# Superexchange as a rigorous lower bound: 5 electrons in 4 orbitals of the radical cation of 1,3,5-triazine with its C5–H9 bond stretched to 1.70 Å

C₃H₃N₃⁺, the radical cation of 1,3,5-triazine (SMILES c1ncncn1, with its heavy atoms numbered from the left), with its C5–H9 bond stretched from 1.09 to 1.70 Å. We keep 5 electrons in 4 atom-centred combinations of ROHF/6-31G orbitals of the doublet, and freeze the other 36. They are 1 = sp(C5→H9), 2 = s(H9), 3 = sp(N4), 4 = sp(N6). Only the Coulomb integrals (pp|qq) are kept, and the mean field of the others is included in h.

H = Σ h_pq E_pq + ½ Σ (pq|rs) (E_pq E_rs − δ_qr E_ps), where E_pq = a†_p↑ a_q↑ + a†_p↓ a_q↓. It is defined by these rounded integrals, in units of 5 millihartree, with h_pq = h_qp and (pq|rs) = (qp|rs) = (rs|pq). Any others are zero.
h11 = −435, h22 = −329, h33 = −450, h44 = −373, h12 = −34, h13 = −13, h14 = −14, h23 = 3, h24 = 1, h34 = −8
(11|11) = 147, (11|22) = 75, (11|33) = 60, (11|44) = 62, (22|22) = 142, (22|33) = 40, (22|44) = 40, (33|33) = 154, (33|44) = 41, (44|44) = 140

Proved bounds are rounded outwards, and the gaps between them come from the printed numbers. Means, estimates and other approximate numbers below are rounded one at a time, so a list of them can miss its exact total in the last digit, and one that shows as zero may just be small. The bounds and gains that are used to compare choices come from unrounded coefficients, so a proof with rounded ones can differ from them. Choices that are combined are tuned again together, so their gains do not simply add.

The aim is to bound the lowest energy E of 5 electrons from below, starting from the limit of weak hopping. Write n_p = E_pp, T_pq = E_pq + E_qp and S_p for the spin in orbital p, with numbers in place of subscripts, as in T12.

## Charges, spins and hops

H = D − 34 T12 − 13 T13 − 14 T14 + 3 T23 + T24 − 8 T34,
where D depends only on the occupations. It is Σ h_pp n_p, plus (pp|pp) for each doubly occupied orbital, plus (pp|qq) n_p n_q for each p < q.

Writing the occupations of orbitals 1 to 4 in a row, D is lowest for 1121, where it is −1424. If the hops t T_pq between two singly occupied orbitals lead to occupations that are higher by Δ and Δ′, second-order perturbation theory lowers their singlet by J ≈ 2t²/Δ + 2t²/Δ′. That is Anderson's superexchange, which is an estimate and not a bound.

| hop | t | rise in D | estimated J |
| --- | --- | --- | --- |
| T12 | −34 | 28 (to 2021), 111 (to 0221) | 103.40 |
| T13 | −13 | 64 (to 2111) | none |
| T14 | −14 | 96 (to 2120), 67 (to 0122) | 9.93 |
| T23 | 3 | 123 (to 1211) | none |
| T24 | 1 | 157 (to 1220), 45 (to 1022) | 0.06 |
| T34 | −8 | 65 (to 1112) | none |

## A trial state

H is small enough to diagonalize numerically, so we use the ground state to choose the total spin and up to six ways to pair the spins. Start from a spin state Φ with the occupations 1121, creating the electrons in the order of their orbitals. A bracket [pq] means that the spins of p and q are ↑↓ − ↓↑, and any other lone spin is up. Then mix in the hops, with amplitudes that are tuned between 0 and twice the estimate −t/Δ, and rounded:
Φ = 10[12] + [14]
X = 0.63 E12 + 0.3 E21 + 0.2 E13 + 0.14 E14 + 0.23 E41 − 0.03 E23 − 0.01 E24 + 0.12 E43
ψ = (1 + X + X²/2) Φ
Summing exactly over its determinants gives, for the main couplings and hops,
⟨S1·S2⟩ ≈ −0.47
⟨T12⟩ ≈ 1.73, ⟨T13⟩ ≈ 0.24, ⟨T14⟩ ≈ 0.34
The hops contribute −68.89 to its energy and the rest of H −1406.22, both rounded up, so E ≤ −1475.11.

## Completing the square on each hop

When orbitals p and q hold two electrons, T_pq connects only their singlet |s⟩ to |20⟩ and |02⟩, each with the amplitude √2. For any α, α′ > 0 take the vectors x = α|20⟩ + √2 t|s⟩ and y = α′|02⟩ + √2 t|s⟩. The nonnegative operator xx†/α + yy†/α′ is then that part of t T_pq, plus α|20⟩⟨20| + α′|02⟩⟨02| + J|s⟩⟨s|. When they hold one or three electrons, T_pq has the eigenvalues ±1, so t T_pq + |t| ≥ 0. Altogether,
t T_pq ≥ −F(n_p, n_q) − J |s⟩⟨s|, with J = 2t²/α + 2t²/α′,
where F(2, 0) = α, F(0, 2) = α′, F = |t| when n_p + n_q is odd, and F = 0 otherwise. On singly occupied orbitals |s⟩⟨s| = ¼ − S_p·S_q.

A larger α gives a smaller J, but it is taken from the energy of the ionic occupations, which mustn't sink below the rest. So α can be about Δ, less |t| for each other hop that the transfer leaves with an odd number of electrons, plus the spin energy that the transfer destroys. Occupations with two transfers limit the sum of two α, and at a fixed sum, Σ t²/α is least with each α in proportion to |t|. These values were tuned numerically, and each J is rounded up. To allow for rounding, the tuning for a proof keeps 1.5 millihartree to spare on all the occupations but those of Φ.

| hop | Σ of the sizes of the other hops at its ends | α | α′ | J |
| --- | --- | --- | --- | --- |
| T12 | 31 | 69 | 137 | 50.39 |
| T13 | 59 | 186 | 16 | 22.95 |
| T14 | 56 | 105 | 45 | 12.45 |
| T23 | 56 | 166 | 1.6 | 11.36 |
| T24 | 59 | 103 | 3.1 | 0.67 |
| T34 | 31 | 15 | 79 | 10.16 |

A hop that has an odd number of electrons in 1121 itself would lose a whole |t| there. But its two values of F need only have a product of at least t², so move most of the cost to the other side:
T13: F(2, 1) = 54 and F(1, 2) = 3.13
T23: F(2, 1) = 11 and F(1, 2) = 0.82
T34: F(1, 2) = 25 and F(2, 1) = 2.56

Now H is at least D − Σ F plus spin terms. These are −J/4 for each hop whose orbitals are both singly occupied, and the Heisenberg model
50.39 S1·S2 + 22.95 S1·S3 + 12.45 S1·S4 + 11.36 S2·S3 + 0.67 S2·S4 + 10.16 S3·S4

## Bounding the spins

In 1121 only orbitals 1, 2 and 4 have spins, so concentrate on the couplings among those, and bound each of the others by itself. Each S_p·S_q lies between −¾ and ¼, which gives about −47.63. But a spin can't satisfy all its couplings at once, so split the model into clusters and bound each whole. Three spins with the couplings a, b and c have their lowest doublet at −(a + b + c)/4 − ½ √(a² + b² + c² − ab − bc − ca), because adding (a + b + c)/4 leaves an operator whose square is constant on doublets.

- 50.39 S1·S2 + 12.45 S1·S4 + 0.67 S2·S4 has a, b, c = 50.39, 12.45, 0.67, so the lowest doublet is near −38.38 and the state with all spins up near 15.88. It is at least −38.38.

With −J/4 for each hop between lone spins, summed and rounded down, the spin terms in 1121 are at least −38.38 − 15.88 = −54.26.

## Checking the occupations

An empty or doubly occupied orbital has no spin, so it drops out of its clusters, and what is left of each is bounded in the same way, rounding down. What remains is a classical problem: to find the lowest total among the 16 ways to occupy the orbitals. The closest contenders are these.

| occupations | D − D(1121) | Σ F | spin terms, at least | total |
| --- | --- | --- | --- | --- |
| 1121 | 0 | 6.51 | −54.26 | −60.77 |
| 2021 | 28 | 88.16 | 0 | −60.16 |
| 2111 | 64 | 102 | −22.2 | −60.2 |
| 1112 | 65 | 40 | −84.72 | −59.72 |
| 2012 | 95 | 154.1 | 0 | −59.1 |
| 2120 | 96 | 155.82 | 0 | −59.82 |
| 0221 | 111 | 170.56 | 0 | −59.56 |
| 0212 | 174 | 231 | 0 | −57 |
| 2102 | 244 | 303 | 0 | −59 |
| 2201 | 316 | 375 | 0 | −59 |

The other 6 have totals of at least −46. Hence E ≥ −1424 − 60.77 = −1484.77.

The lower bound is at most 9.66 below the upper bound. Evaluating each nonnegative part in ψ shows where that slack lies.

| part | slack |
| --- | --- |
| the squares for T12 | 0.56 |
| the squares for T13 | 1.29 |
| the squares for T14 | 3.58 |
| the squares for the weaker hops | 2.35 |
| the bounds on the spin terms | 0.39 |
| occupations whose total isn't the lowest | 1.49 |

## Letting α depend on the other orbitals

A transfer can cost much less once other electrons have moved, and a single α has to respect the cheapest case. The least rise in D for each of the main hops between lone spins, first from 1121 and then from any occupations with one electron at each of its ends, is: T12, 28 and 28; T14, 67 and 51; T24, 45 and 31.

The other orbitals' occupations commute with T_pq, so its squares may depend on them. When they differ from those in 1121, use other values β and β′ in place of α and α′. The singlet then costs 2t²/β + 2t²/β′, and any excess over J, rounded up, becomes F(1, 1).

With everything optimized again and nothing rounded, the bound would be about −1484.32 without any β. From there, using β for one hop would gain (computed, not proved): T12, 0.50; T14, 1.00; T24, 0.07. Doing it for all of these would gain 1.09. That is too little of the gap of 9.66 to be worth a second proof.

## Result

So −1484.77 ≤ E ≤ −1475.11 is proved for this Hamiltonian. The window is 9.66 wide (about 48 millihartree). Diagonalizing in floating point gives E ≈ −1475.30, which isn't part of the proof.

# The same method for the π electrons of azete with its N–C4 bond stretched to 1.70 Å

Azete (C₃H₃N, SMILES C1=CN=C1, with its heavy atoms numbered from the left), with its N–C4 bond stretched from 1.27 to 1.70 Å. Bond lengths in Å: C2–N 1.28; C1–C4 1.33. We keep 4 electrons in 4 atom-centred combinations of RHF/6-31G orbitals, and freeze the other 24. They are 1 = p(C1), 2 = p(C2), 3 = p(N), 4 = p(C4). Only the Coulomb integrals (pp|qq) are kept, and the mean field of the others is included in h.

H = Σ h_pq E_pq + ½ Σ (pq|rs) (E_pq E_rs − δ_qr E_ps), where E_pq = a†_p↑ a_q↑ + a†_p↓ a_q↓. It is defined by these rounded integrals, in millihartree, with h_pq = h_qp and (pq|rs) = (qp|rs) = (rs|pq). Any others are zero.
h11 = −1261, h22 = −1291, h33 = −1375, h44 = −1252, h12 = −114, h13 = 11, h14 = −148, h23 = −160, h24 = −8, h34 = −74
(11|11) = 624, (11|22) = 303, (11|33) = 229, (11|44) = 330, (22|22) = 628, (22|33) = 349, (22|44) = 237, (33|33) = 729, (33|44) = 280, (44|44) = 622

The aim is to bound the lowest energy E of 4 electrons from below, starting from the limit of weak hopping.

## Charges, spins and hops

H = D − 114 T12 + 11 T13 − 148 T14 − 160 T23 − 8 T24 − 74 T34,
where D depends only on the occupations. It is Σ h_pp n_p, plus (pp|pp) for each doubly occupied orbital, plus (pp|qq) n_p n_q for each p < q.

Writing the occupations of orbitals 1 to 4 in a row, D is lowest for 1111, where it is −3451.

| hop | t | rise in D | estimated J |
| --- | --- | --- | --- |
| T12 | −114 | 324 (to 2011), 322 (to 0211) | 160.9 |
| T13 | 11 | 513 (to 2101), 382 (to 0121) | 1.1 |
| T14 | −148 | 300 (to 2110), 286 (to 0112) | 299.2 |
| T23 | −160 | 394 (to 1201), 265 (to 1021) | 323.2 |
| T24 | −8 | 394 (to 1210), 382 (to 1012) | 0.7 |
| T34 | −74 | 337 (to 1120), 454 (to 1102) | 56.6 |

## A trial state

H is small enough to diagonalize numerically, so we use the ground state to choose the total spin and up to six ways to pair the spins. Start from a spin state Φ with the occupations 1111, creating the electrons in the order of their orbitals. A bracket [pq] means that the spins of p and q are ↑↓ − ↓↑. Then mix in the hops, with amplitudes that are tuned between 0 and twice the estimate −t/Δ, and rounded:
Φ = 10[14][23] − [12][34]
X = 0.15 E12 + 0.22 E21 − 0.06 E31 + 0.38 E14 + 0.34 E41 + 0.3 E23 + 0.43 E32 + 0.04 E24 + 0.06 E34 + 0.11 E43
ψ = (1 + X + X²/2) Φ
Summing exactly over its determinants gives, for the main couplings and hops,
⟨S1·S2⟩ ≈ −0.05, ⟨S1·S4⟩ ≈ −0.57, ⟨S2·S3⟩ ≈ −0.57, ⟨S3·S4⟩ ≈ −0.06
⟨T12⟩ ≈ 0.27, ⟨T14⟩ ≈ 1.57, ⟨T23⟩ ≈ 1.58, ⟨T34⟩ ≈ −0.04
The hops contribute −514.6 to its energy and the rest of H −3315.8, both rounded up, so E ≤ −3830.4.

## Completing the square on each hop

These values were tuned numerically, and each J is rounded up.

| hop | Σ of the sizes of the other hops at its ends | α | α′ | J |
| --- | --- | --- | --- | --- |
| T12 | 327 | 227 | 251 | 218.1 |
| T13 | 496 | 386 | 324 | 1.4 |
| T14 | 207 | 347 | 384 | 240.4 |
| T23 | 207 | 415 | 375 | 260 |
| T24 | 496 | 280 | 234 | 1.1 |
| T34 | 327 | 147 | 163 | 141.7 |

Now H is at least D − Σ F plus spin terms. These are −J/4 for each hop whose orbitals are both singly occupied, and the Heisenberg model
218.1 S1·S2 + 1.4 S1·S3 + 240.4 S1·S4 + 260 S2·S3 + 1.1 S2·S4 + 141.7 S3·S4

## Bounding the spins

Each S_p·S_q lies between −¾ and ¼, which gives about −647.0. But a spin can't satisfy all its couplings at once, so split the model into clusters and bound each whole. The formula for three spins also gives the lowest singlet of four spins, with a, b, c = J12 + J34, J13 + J24, J14 + J23 in terms of their couplings. Every level of four spins that isn't a singlet appears among the four states with one spin down.

- 218.1 S1·S2 + 1.4 S1·S3 + 240.4 S1·S4 + 260 S2·S3 + 1.1 S2·S4 + 141.7 S3·S4 has a, b, c = 359.8, 2.5, 500.4, so the lowest singlet is near −438.0, the lowest state with one spin down near −220.7 and the state with all spins up near 215.7. It is at least −438.

With −J/4 for each hop between lone spins, summed and rounded down, the spin terms in 1111 are at least −438 − 215.7 = −653.7.

## Checking the occupations

What remains is a classical problem: to find the lowest total among the 19 ways to occupy the orbitals. The closest contenders are these.

| occupations | D − D(1111) | Σ F | spin terms, at least | total |
| --- | --- | --- | --- | --- |
| 1111 | 0 | 0 | −653.7 | −653.7 |
| 2020 | 448 | 1096 | 0 | −648 |
| 0202 | 563 | 1213 | 0 | −650 |
| 0022 | 668 | 1317 | 0 | −649 |
| 2200 | 811 | 1428 | 0 | −617 |

The other 14 have totals of at least −565. Hence E ≥ −3451 − 653.7 = −4104.7.

The lower bound is at most 274.3 below the upper bound.

| part | slack |
| --- | --- |
| the squares for T12 | 58.0 |
| the squares for T14 | 29.6 |
| the squares for T23 | 32.0 |
| the squares for T34 | 60.6 |
| the squares for the weaker hops | 27.6 |
| the bounds on the spin terms | 25.3 |
| occupations whose total isn't the lowest | 41.2 |

## Letting α depend on the other orbitals

The least rise in D for each of the main hops between lone spins, first from 1111 and then from any occupations with one electron at each of its ends, is: T12, 322 and 109; T13, 382 and 286; T14, 286 and 169; T23, 265 and 148; T24, 382 and 286; T34, 337 and 124.

The other orbitals' occupations commute with T_pq, so its squares may depend on them. When they differ from those in 1111, use other values β and β′ in place of α and α′.

With everything optimized again and nothing rounded, the bound would be about −4102.8 without any β. From there, using β for one hop would gain (computed, not proved): T12, 78.8; T13, 0.0; T14, 49.0; T23, 50.8; T24, 0.0; T34, 66.3. Doing it for all of these would gain 102.3. A hop can help with others though not alone, so start from all of them, and leave out each in turn, smallest gain first, if nine tenths of that total remains. Do it for T12 and T34.

| hop | α | α′ | J | β, β′ and F(1, 1) |
| --- | --- | --- | --- | --- |
| T12 | 335 | 333 | 155.7 | 134, 150, 211.6 |
| T13 | 297 | 255 | 1.8 | none |
| T14 | 385 | 393 | 225.3 | none |
| T23 | 467 | 389 | 241.3 | none |
| T24 | 216 | 185 | 1.3 | none |
| T34 | 199 | 316 | 89.7 | 95, 107, 128 |

The clusters become
- 155.7 S1·S2 + 1.8 S1·S3 + 225.3 S1·S4 + 241.3 S2·S3 + 1.3 S2·S4 + 89.7 S3·S4 has a, b, c = 245.4, 3.1, 466.6, so the lowest singlet is near −379.5, the lowest state with one spin down near −182.3 and the state with all spins up near 178.8. It is at least −379.6.

With −J/4 for each hop between lone spins, summed and rounded down, the spin terms in 1111 are at least −379.6 − 178.8 = −558.4.

| occupations | D − D(1111) | Σ F | spin terms, at least | total |
| --- | --- | --- | --- | --- |
| 1111 | 0 | 0 | −558.4 | −558.4 |
| 1021 | 265 | 596 | −225.4 | −556.4 |
| 0112 | 286 | 600 | −241.4 | −555.4 |
| 0211 | 322 | 788 | −89.8 | −555.8 |
| 2011 | 324 | 790 | −89.8 | −555.8 |
| 1120 | 337 | 737.6 | −155.8 | −556.4 |
| 2020 | 448 | 1003 | 0 | −555 |
| 1102 | 454 | 854.6 | −155.8 | −556.4 |
| 0202 | 563 | 1117 | 0 | −554 |
| 0022 | 668 | 1222 | 0 | −554 |

The other 9 have totals of at least −554. Hence E ≥ −3451 − 558.4 = −4009.4.

The lower bound is at most 179.0 below the upper bound.

| part | slack |
| --- | --- |
| the squares for T12 | 43.9 |
| the squares for T14 | 23.3 |
| the squares for T23 | 23.4 |
| the squares for T34 | 49.8 |
| the squares for the weaker hops | 22.5 |
| the bounds on the spin terms | 9.6 |
| occupations whose total isn't the lowest | 6.5 |

## Result

So −4009.4 ≤ E ≤ −3830.4 is proved for this Hamiltonian. The window is 179.0 millihartree wide. Diagonalizing in floating point gives E ≈ −3844.0, which isn't part of the proof.

# The same method for 5 electrons in 5 orbitals of the vinoxy radical with its C2–O bond stretched to 2.25 Å

The vinoxy radical (C₂H₃O, SMILES [CH2]C=O, with its heavy atoms numbered from the left), with its C2–O bond stretched from 1.23 to 2.25 Å. Bond lengths in Å: C1–C2 1.41. We keep 5 electrons in 5 atom-centred combinations of ROHF/6-31G orbitals of the doublet, and freeze the other 18. They are 1 = sp(C2→O), 2 = p(O→C2), 3 = pz(C1), 4 = pz(C2), 5 = pz(O). Only the Coulomb integrals (pp|qq) and the larger exchange integrals (pq|pq) are kept, and the mean field of the others is included in h.

H = Σ h_pq E_pq + ½ Σ (pq|rs) (E_pq E_rs − δ_qr E_ps), where E_pq = a†_p↑ a_q↑ + a†_p↓ a_q↓. It is defined by these rounded integrals, in units of 10 millihartree, with h_pq = h_qp and (pq|rs) = (qp|rs) = (rs|pq). Any others are zero.
h11 = −182, h22 = −209, h33 = −132, h44 = −167, h55 = −207, h12 = −13, h34 = −13, h45 = −2
(11|11) = 66, (11|22) = 31, (11|33) = 30, (11|44) = 55, (11|55) = 27, (22|22) = 77, (22|33) = 17, (22|44) = 25, (22|55) = 71, (33|33) = 60, (33|44) = 32, (33|55) = 16, (44|44) = 61, (44|55) = 22, (55|55) = 82
(14|14) = 4, (25|25) = 4

The aim is to bound the lowest energy E of 5 electrons from below, starting from the limit of weak hopping.

## Charges, spins and hops

An exchange integral K = (pq|pq) contributes −2K S_p·S_q − ½ K n_p n_q, and also moves a pair between the occupations (n_p, n_q) = (2, 0) and (0, 2) with the amplitude K. Adding K to the energy of each of those two makes that pair hopping a square. Dropping these squares leaves
H ≥ D − 13 T12 − 13 T34 − 2 T45 − 8 S1·S4 − 8 S2·S5,
where D depends only on the occupations. It is Σ h_pp n_p, plus (pp|pp) for each doubly occupied orbital, plus ((pp|qq) − ½ K) n_p n_q for each p < q, less K where they hold (2, 0) or (0, 2).

Writing the occupations of orbitals 1 to 5 in a row, D is lowest for 11111, where it is −575.

| hop | t | rise in D | estimated J |
| --- | --- | --- | --- |
| T12 | −13 | 61 (to 20111), 20 (to 02111) | 22.44 |
| T34 | −13 | 26 (to 11201), 31 (to 11021) | 23.90 |
| T45 | −2 | 77 (to 11120), 22 (to 11102) | 0.47 |

## A trial state

H is small enough to diagonalize numerically, so we use the ground state to choose the total spin and up to six ways to pair the spins. Start from a spin state Φ with the occupations 11111, creating the electrons in the order of their orbitals. A bracket [pq] means that the spins of p and q are ↑↓ − ↓↑, and any other lone spin is up. Then mix in the hops, with amplitudes that are tuned between 0 and twice the estimate −t/Δ, and rounded:
Φ = 10[12][34] + 3[15][34] + 2[13][24]
X = 0.2 E12 + 0.46 E21 + 0.34 E34 + 0.36 E43 + 0.03 E45 + 0.05 E54
ψ = (1 + X + X²/2) Φ
Summing exactly over its determinants gives, for the main couplings and hops,
⟨S1·S2⟩ ≈ −0.55, ⟨S1·S4⟩ ≈ 0.05, ⟨S2·S5⟩ ≈ 0.11, ⟨S3·S4⟩ ≈ −0.58
⟨T12⟩ ≈ 1.49, ⟨T34⟩ ≈ 1.64
The hops contribute −40.851 to its energy and the rest of H −563.979, both rounded up, so E ≤ −604.83.

## Completing the square on each hop

These values were tuned numerically, and each J is rounded up.

| hop | Σ of the sizes of the other hops at its ends | α | α′ | J |
| --- | --- | --- | --- | --- |
| T12 | 0 | 29 | 35 | 21.32 |
| T34 | 2 | 43 | 34 | 17.81 |
| T45 | 13 | 10 | 2.6 | 3.88 |

Now H is at least D − Σ F plus spin terms. These are −J/4 for each hop whose orbitals are both singly occupied, and the Heisenberg model
21.32 S1·S2 − 8 S1·S4 − 8 S2·S5 + 17.81 S3·S4 + 3.88 S4·S5

## Bounding the spins

Each S_p·S_q lies between −¾ and ¼, which gives about −36.26. But a spin can't satisfy all its couplings at once, so split the model into clusters and bound each whole.

The α were tuned for the clusters 1245 and 1345, which came from an earlier search like the one below, but with the estimated J. Now search again with the tuned J, among the four connected sets of four spins.

| cluster of spins | its couplings, bounded separately | their mean in ψ | their lowest eigenvalue |
| --- | --- | --- | --- |
| 1234 | −31.35 | −22.42 | −29.62 |
| 1245 | −22.90 | −13.04 | −20.29 |
| 1345 | −18.27 | −10.66 | −14.61 |
| 2345 | −18.27 | −11.14 | −15.51 |

The cluster 1345 gains the most. The table has at most the nine best, and only those are tried below. Clusters that overlap must share the couplings that they have in common, and the best shares are found numerically.
A further cluster would now gain: 1234, 0.62; 1245, 2.06; 2345, 0.09. Add 1245.
A further cluster would now gain: 1234, 0.00; 2345, 0.00. That is too little, so stop there.

- −0.6 S1·S4 + 17.81 S3·S4 + 4.68 S4·S5 has a, b, c = 4.68, −0.6, 17.81, so the lowest singlet is near −13.68, the lowest state with one spin down near −13.60 and the state with all spins up near 5.47. It is at least −13.69.
- 21.32 S1·S2 − 7.4 S1·S4 − 8 S2·S5 − 0.8 S4·S5 has a, b, c = 20.52, −15.4, 0, so the lowest singlet is near −16.89, the lowest state with one spin down near −16.84 and the state with all spins up near 1.28. It is at least −16.89.

These add up to −30.58, and the lowest eigenvalue of their sum is about −30.37 (computed). With −J/4 for each hop between lone spins, summed and rounded down, the spin terms in 11111 are at least −30.58 − 10.76 = −41.34.

## Checking the occupations

What remains is a classical problem: to find the lowest total among the 51 ways to occupy the orbitals. The closest contenders are these.

| occupations | D − D(11111) | Σ F | spin terms, at least | total |
| --- | --- | --- | --- | --- |
| 11111 | 0 | 0 | −41.34 | −41.34 |
| 20102 | 5 | 44.6 | 0 | −39.6 |
| 02120 | 19 | 58 | 0 | −39 |
| 11201 | 26 | 45 | −21.79 | −40.79 |
| 02021 | 32 | 71 | 0 | −39 |

The other 46 have totals of at least −34.25. Hence E ≥ −575 − 41.34 = −616.34.

The lower bound is at most 11.51 below the upper bound.

| part | slack |
| --- | --- |
| the squares for T12 | 4.03 |
| the squares for T34 | 0.96 |
| the squares for T45 | 1.11 |
| the squares for pair hopping | 0.15 |
| the bounds on the spin terms | 0.43 |
| occupations whose total isn't the lowest | 4.82 |
| rounding of the total and of the rows above | 0.01 |

## Letting α depend on the other orbitals

The least rise in D for each of the main hops between lone spins, first from 11111 and then from any occupations with one electron at each of its ends, is: T12, 20 and −58; T34, 26 and 5; T45, 22 and −56.

The other orbitals' occupations commute with T_pq, so its squares may depend on them. When they differ from those in 11111, use other values β and β′ in place of α and α′.

With everything optimized again and nothing rounded, and the shares fitted to all the occupations and not just to 11111, the bound would be about −615.48 without any β. From there, using β for one hop would gain (computed, not proved): T12, 5.00; T34, 1.85; T45, 0.96. Doing it for all of these would gain 5.79. A hop can help with others though not alone, so start from all of them, and leave out each in turn, smallest gain first, if nine tenths of that total remains. Do it for T12 and T34.

| hop | α | α′ | J | β, β′ and F(1, 1) |
| --- | --- | --- | --- | --- |
| T12 | 76 | 35 | 14.11 | 23, 35, 10.25 |
| T34 | 34 | 39 | 18.61 | 49, 29, 0 |
| T45 | 5.1 | 3.3 | 4 | none |

The clusters become
- −2.1 S1·S4 + 18.61 S3·S4 + 4.9 S4·S5 has a, b, c = 4.9, −2.1, 18.61, so the lowest singlet is near −14.48, the lowest state with one spin down near −14.20 and the state with all spins up near 5.35. It is at least −14.48.
- 14.11 S1·S2 − 5.9 S1·S4 − 8 S2·S5 − 0.9 S4·S5 has a, b, c = 13.21, −13.9, 0, so the lowest singlet is near −11.57, the lowest state with one spin down near −11.59 and the state with all spins up near −0.17. It is at least −11.6.

With −J/4 for each hop between lone spins, summed and rounded down, the spin terms in 11111 are at least −26.08 − 9.18 = −35.26.

| occupations | D − D(11111) | Σ F | spin terms, at least | total |
| --- | --- | --- | --- | --- |
| 11111 | 0 | 0 | −35.26 | −35.26 |
| 10112 | 3 | 15 | −20.14 | −32.14 |
| 20102 | 5 | 39.3 | 0 | −34.3 |
| 02120 | 19 | 53.1 | 0 | −34.1 |
| 02111 | 20 | 35 | −20.13 | −35.13 |
| 11201 | 26 | 46.25 | −14.76 | −35.01 |
| 11021 | 31 | 51.25 | −14.76 | −35.01 |
| 10202 | 31 | 65.3 | 0 | −34.3 |
| 02021 | 32 | 66 | 0 | −34 |
| 20111 | 61 | 76 | −20.13 | −35.13 |

The other 41 have totals of at least −28. Hence E ≥ −575 − 35.26 = −610.26.

The lower bound is at most 5.43 below the upper bound.

| part | slack |
| --- | --- |
| the squares for T12 | 1.23 |
| the squares for T34 | 1.35 |
| the squares for T45 | 1.13 |
| the squares for pair hopping | 0.15 |
| the bounds on the spin terms | 0.43 |
| occupations whose total isn't the lowest | 1.13 |
| rounding of the total and of the rows above | 0.01 |

## Result

So −610.26 ≤ E ≤ −604.83 is proved for this Hamiltonian. The window is 5.43 wide (about 54 millihartree). Diagonalizing in floating point gives E ≈ −605.68, which isn't part of the proof.